Torsional levels of benzamide

Let φ be the O–C–C–C dihedral angle of benzamide (SMILES NC(=O)c1ccccc1). In cm⁻¹, on 2π-periodic functions,

H = −F d²/dφ² + V, F = 0.572, V = 461 − 517 cos 2φ + 214 cos 4φ + 62 cos 6φ + 38 cos 8φ.

V was fitted to MP2/def2-TZVP energies along a relaxed scan (rms error 10 cm⁻¹), and F to the inverse reduced moment of inertia; the rounded numbers define H. Let E₀ < E₁ < … be the levels whose states are even in φ and have period π. Bound the ground level E₀ and the spacings above it, and find what they prove about the shape of benzamide. All claims are about this model, not about experiment.

Bounds, including derived ones, the tabulated min U and any figure marked "at least" or "at most", are rounded outwards (lower ones down, upper ones up). Percentages come from the printed numbers.

Between 0° and 90°, V peaks at 0° (258.0) and 90° (1168.0). The well at 26° has V = 0.69 and V″ = 6310.7, so its harmonic quantum is √(2·0.572·6310.7) = 84.97 and its harmonic ground level 43.18.

For any S(φ), Barta's inequality with exp S gives E₀ ≥ min U, where U = V − 0.572(S″ + S′²). A cosine series S makes U a polynomial in cos 2φ, whose minimum is checked by Sturm's theorem.

S = 10.5 cos 2φ − 4.1 cos 4φ gives U ≈ 258.0 − 296.0 cos 2φ + 302.6 cos 4φ − 135.0 cos 6φ + 114.9 cos 8φ, with the minima 24.0 at 25° and 30.4 at 55°.

S = −2.193 cos 2φ + 2.507 cos 4φ − 2.54 cos 6φ gives a U with the minima 38.53 at 22°, 38.54 at 32° and 472 at 67°.

S = 10.597 cos 2φ − 5.189 cos 4φ + 0.42 cos 6φ − 0.659 cos 8φ gives a U with the minima 39.57 at 22°, 39.58 at 31° and 39.89 at 67°.

cosines in S | best min U found | distance to the upper bound 41.808458, relative to the zero-point energy 41.1 | time
1 | 0.6 | 100% | 60 ms
2 | 24.0 | 43% | 90 ms
3 | 38.5 | 8.0% | 100 ms
4 | 39.5 | 5.6% | 200 ms
6 | 41.26 | 1.3% | 300 ms
8 | 41.61 | 0.48% | 400 ms
12 | 41.760 | 0.12% | 0.96 s

Excited levels need another argument. Keep cos mφ for even m ≤ M. Within the omitted waves H ≥ 0.572m², and only the first 4 of them couple back, so a finite matrix bounds every level from below. That floor passes E₁ only from m ≈ √(120.9/0.572) = 14.5. The upper ends are Ritz values, and the results after this table use M = 48.

M | E₀ | E₁ | time
6 | [−126, 101] | [26, 214] | 5 ms
12 | [−50, 52] | [59, 141] | 8 ms
18 | [36.3, 42.7] | [69, 124] | 9 ms
24 | [41.779, 41.838] | [120.1, 121.2] | 10 ms
30 | [41.80831, 41.80884] | [120.889, 120.909] | 10 ms
36 | [41.808456, 41.808460] | [120.89974, 120.89999] | 10 ms
42 | [41.808457, 41.808458] | [120.899836, 120.899838] | 20 ms
48 | [41.808457, 41.808458] | [120.899836, 120.899837] | 20 ms

In this table Barta's bound with 4 cosines is passed at M = 24. The lowest harmonic level, 43.18, is too high by at least 1.3.

With E₁ in [120.899836, 120.899837], the spacing E₁ − E₀ is 79.091 to 79.092. The same truncation works in the other sectors, where the bounds are subtracted before rounding. Among sin mφ with even m, the lowest level is 0.0019827 to 0.0019828 above E₀. Among cos mφ with odd m, the lowest level is at most 2×10⁻⁹ above E₀. Among sin mφ with odd m, the lowest level is 0.0019827 to 0.0019828 above E₀. E₀ is about 216.2 below the lowest peak, at 0°.

Gaps and ratios use the printed bounds unless stated. Intermediate decimals and uncertified values are each rounded from full precision.